Keeping one direction of a positive remainder for a Coulomb potential with a 1/r³ core in two dimensions

A particle in two dimensions has H = −∇² + V with V = 4/r³ − 36/r (ħ²/2m = 1). E₀ is its lowest energy with angular momentum ℓ = 1. Compare V with a solvable potential, then improve that bound by the Cauchy–Schwarz inequality.

Bounds are rounded outwards (lower ones down, upper ones up). Percentages come from the rounded numbers as printed.

Writing ψ = re^(iθ)f(r) makes f a radial function in 4 dimensions, with ∇²f = f″ + 3f′/r and weight r³.

With the Kratzer potential V₀ = 77/(4r²) − 60/r, H₀ has levels eₙ = −900/(n + 5)². It has φ = r^(7/2) e^(−6r) at energy e₀ = −36 and a gap Δ = 11 above it. The remainder P = V − V₀ is nonnegative,
  r³(V − V₀) = 24r² − 77r/4 + 4 = 24(r − 77/192)² + 215/1536 ≥ 0
and dropping it gives E₀ ≥ −36.

Keep instead P ≥ |Pφ⟩⟨Pφ|/⟨P⟩ and H₀ ≥ e₀ + Δ(1 − |φ⟩⟨φ|). Their sum exceeds e₀ by at least the lower eigenvalue δ of a 2 × 2 matrix on the span of φ and Pφ, with trace Δ + ⟨P²⟩/⟨P⟩ and determinant Δ⟨P⟩. Averaging over the normalized φ², ⟨rⁿ⁺¹⟩/⟨rⁿ⟩ = (n + 11)/12, so ⟨1/r⁶⟩ = 3456/175, ⟨1/r⁵⟩ = 288/35, ⟨1/r⁴⟩ = 144/35, ⟨1/r³⟩ = 12/5, ⟨1/r²⟩ = 8/5 and ⟨1/r⟩ = 6/5. Then
  ⟨P⟩ = ⟨24/r − 77/(4r²) + 4/r³⟩ = 144/5 − 154/5 + 48/5 = 38/5
  ⟨P²⟩ = ⟨576/r² − 924/r³ + 9001/(16r⁴) − 154/r⁵ + 16/r⁶⟩ = 4608/5 − 11088/5 + 81009/35 − 6336/5 + 55296/175 = 1683/25
  trace = 11 + (1683/25)/(38/5) = 3773/190 and determinant = 418/5
so E₀ ≥ −36 + δ = −36 + 3773/380 − √((3773/380)² − 418/5) > −29.942. From above, φ itself gives E₀ ≤ −36 + 38/5 = −142/5 = −28.4.

Take f = φ = r^(7/2) e^(−25r/4), so that f′/φ = 7/(2r) − 25/4. Averaging over the normalized φ², ⟨rⁿ⁺¹⟩/⟨rⁿ⟩ = 2(n + 11)/25, so ⟨1/r³⟩ = 3125/1152, ⟨1/r²⟩ = 125/72 and ⟨1/r⟩ = 5/4. Then
  kinetic = ⟨625/16 − 175/(4r) + 49/(4r²)⟩ = 625/16 − 875/16 + 6125/288 = 1625/288
  potential = ⟨−36/r + 4/r³⟩ = −45 + 3125/288 = −9835/288
and E₀ ≤ 1625/288 − 9835/288 = −4105/144 < −28.506.

So −29.942 ≤ E₀ ≤ −28.506, a gap of 11% of the height above the bottom of the well (13.0). Numerically (uncertified) E₀ ≈ −28.5455. On the same scale the lower bounds −36.000 and −29.942 miss it by 57% and 11%, and the upper bounds −28.400 and −28.506 by 1.1% and 0.30%. The projection recovers 81% of what dropping P lost.